A quadrilateral in the magnetic field B = 0.8

The vertices are (0, 0), (5, 0), (7, 6) and (1, 6). Bound the lowest eigenvalue λ₁ of the continuum (−i∇ − A)², with curl A = B and hard walls.

Bounds, including that on |A|, are rounded outwards (lower ones down, upper ones up). Percentages come from the printed bounds.

The flux is 0.8×33/2π = 4.20 quanta. Take A = B(0.1x − 0.4y + 1.1, 0.6x − 0.1y − 1.7).

corner | A/B | squared
(0, 0) | (1.1, −1.7) | 4.1
(5, 0) | (1.6, 1.3) | 4.25
(7, 6) | (−0.6, 1.9) | 3.97
(1, 6) | (−1.2, −1.7) | 4.33

So |A| ≤ 2.09B, and by the triangle inequality no √λₙ moves faster than 2.09 per unit of B. If the bound so carried for level n exceeds Ritz value n − 1, Lehmann–Goerisch restores tight lower bounds below n. Each step thus spends at least one level. At B = 0, where Lehmann–Goerisch starts the chain from Liu's bound on a higher level, 0.61476 ≤ λ₁ ≤ 0.61477. Each row carries one bound to the next field, checks it against the Ritz value below it, and encloses λ₁ there.

at the old B | new B | carried bound | Ritz | λ₁
λ₃₂ ≥ 14.48 | 0.005 | (√14.48 − 0.01045)² ≥ 14.40 | λ₃₁ ≤ 13.85 | 0.6147 to 0.6148
λ₂₉ ≥ 13.44 | 0.01 | (√13.44 − 0.01045)² ≥ 13.36 | λ₂₈ ≤ 13.00 | 0.6148 to 0.6149
λ₂₈ ≥ 12.83 | 0.015 | (√12.83 − 0.01045)² ≥ 12.75 | λ₂₇ ≤ 12.45 | 0.6148 to 0.6149
λ₂₆ ≥ 12.09 | 0.02 | (√12.09 − 0.01045)² ≥ 12.01 | λ₂₅ ≤ 11.62 | 0.6149 to 0.6150
λ₂₅ ≥ 11.42 | 0.025 | (√11.42 − 0.01045)² ≥ 11.34 | λ₂₄ ≤ 11.17 | 0.6150 to 0.6151
λ₂₄ ≥ 10.99 | 0.03 | (√10.99 − 0.01045)² ≥ 10.92 | λ₂₃ ≤ 10.71 | 0.6152 to 0.6153
λ₂₃ ≥ 10.61 | 0.035 | (√10.61 − 0.01045)² ≥ 10.54 | λ₂₂ ≤ 10.24 | 0.6153 to 0.6154
λ₂₁ ≥ 10.00 | 0.04 | (√10.00 − 0.01045)² ≥ 9.934 | λ₂₀ ≤ 9.771 | 0.6155 to 0.6156
λ₂₀ ≥ 9.707 | 0.1 | (√9.707 − 0.1254)² ≥ 8.941 | λ₁₉ ≤ 8.812 | 0.6198 to 0.6199
λ₁₈ ≥ 8.637 | 0.11 | (√8.637 − 0.0209)² ≥ 8.514 | λ₁₇ ≤ 8.394 | 0.6209 to 0.6210
λ₁₇ ≥ 8.350 | 0.155 | (√8.350 − 0.09405)² ≥ 7.815 | λ₁₆ ≤ 7.744 | 0.6270 to 0.6271
λ₁₆ ≥ 7.689 | 0.18 | (√7.689 − 0.05225)² ≥ 7.401 | λ₁₅ ≤ 7.354 | 0.6313 to 0.6314
λ₁₅ ≥ 7.289 | 0.21 | (√7.289 − 0.0627)² ≥ 6.954 | λ₁₄ ≤ 6.892 | 0.6372 to 0.6373
λ₁₄ ≥ 6.864 | 0.25 | (√6.864 − 0.0836)² ≥ 6.432 | λ₁₃ ≤ 6.374 | 0.6465 to 0.6466
λ₁₃ ≥ 6.346 | 0.275 | (√6.346 − 0.05225)² ≥ 6.085 | λ₁₂ ≤ 6.032 | 0.6531 to 0.6532
λ₁₂ ≥ 6.018 | 0.305 | (√6.018 − 0.0627)² ≥ 5.714 | λ₁₁ ≤ 5.673 | 0.6618 to 0.6619
λ₁₁ ≥ 5.651 | 0.345 | (√5.651 − 0.0836)² ≥ 5.260 | λ₁₀ ≤ 5.195 | 0.6748 to 0.6749
λ₁₀ ≥ 5.188 | 0.42 | (√5.188 − 0.15675)² ≥ 4.498 | λ₉ ≤ 4.455 | 0.7031 to 0.7032
λ₉ ≥ 4.445 | 0.445 | (√4.445 − 0.05225)² ≥ 4.227 | λ₈ ≤ 4.210 | 0.7137 to 0.7138
λ₈ ≥ 4.193 | 0.47 | (√4.193 − 0.05225)² ≥ 3.981 | λ₇ ≤ 3.944 | 0.7248 to 0.7249
λ₇ ≥ 3.941 | 0.565 | (√3.941 − 0.19855)² ≥ 3.192 | λ₆ ≤ 3.170 | 0.7719 to 0.7720
λ₆ ≥ 3.165 | 0.61 | (√3.165 − 0.09405)² ≥ 2.839 | λ₅ ≤ 2.810 | 0.7968 to 0.7969
λ₅ ≥ 2.807 | 0.67 | (√2.807 − 0.1254)² ≥ 2.402 | λ₄ ≤ 2.385 | 0.8324 to 0.8325
λ₄ ≥ 2.382 | 0.775 | (√2.382 − 0.21945)² ≥ 1.752 | λ₃ ≤ 1.742 | 0.9007 to 0.9008
λ₃ ≥ 1.740 | 0.8 | (√1.740 − 0.05225)² ≥ 1.604 | λ₂ ≤ 1.225 | 0.918086 to 0.918089

After 25 steps with 561 quintic functions (7.9 s), 0.918086 ≤ λ₁ ≤ 0.918089, a width of 0.00099% of the magnetic shift, which is about 0.918089 − 0.61476 = 0.303329. Also 1.224 ≤ λ₂ ≤ 1.225. The Landau bound λ₁ ≥ B reaches 87% of λ₁, and the diamagnetic bound, which is the field-free 0.61476, reaches 67%. Uncertified, the field-free state has the position covariance C ≈ [0.996, 0.163; 0.163, 1.17], so its shift B² det C/tr C ≈ 0.336 in the best linear gauge is 1.11 times the true one.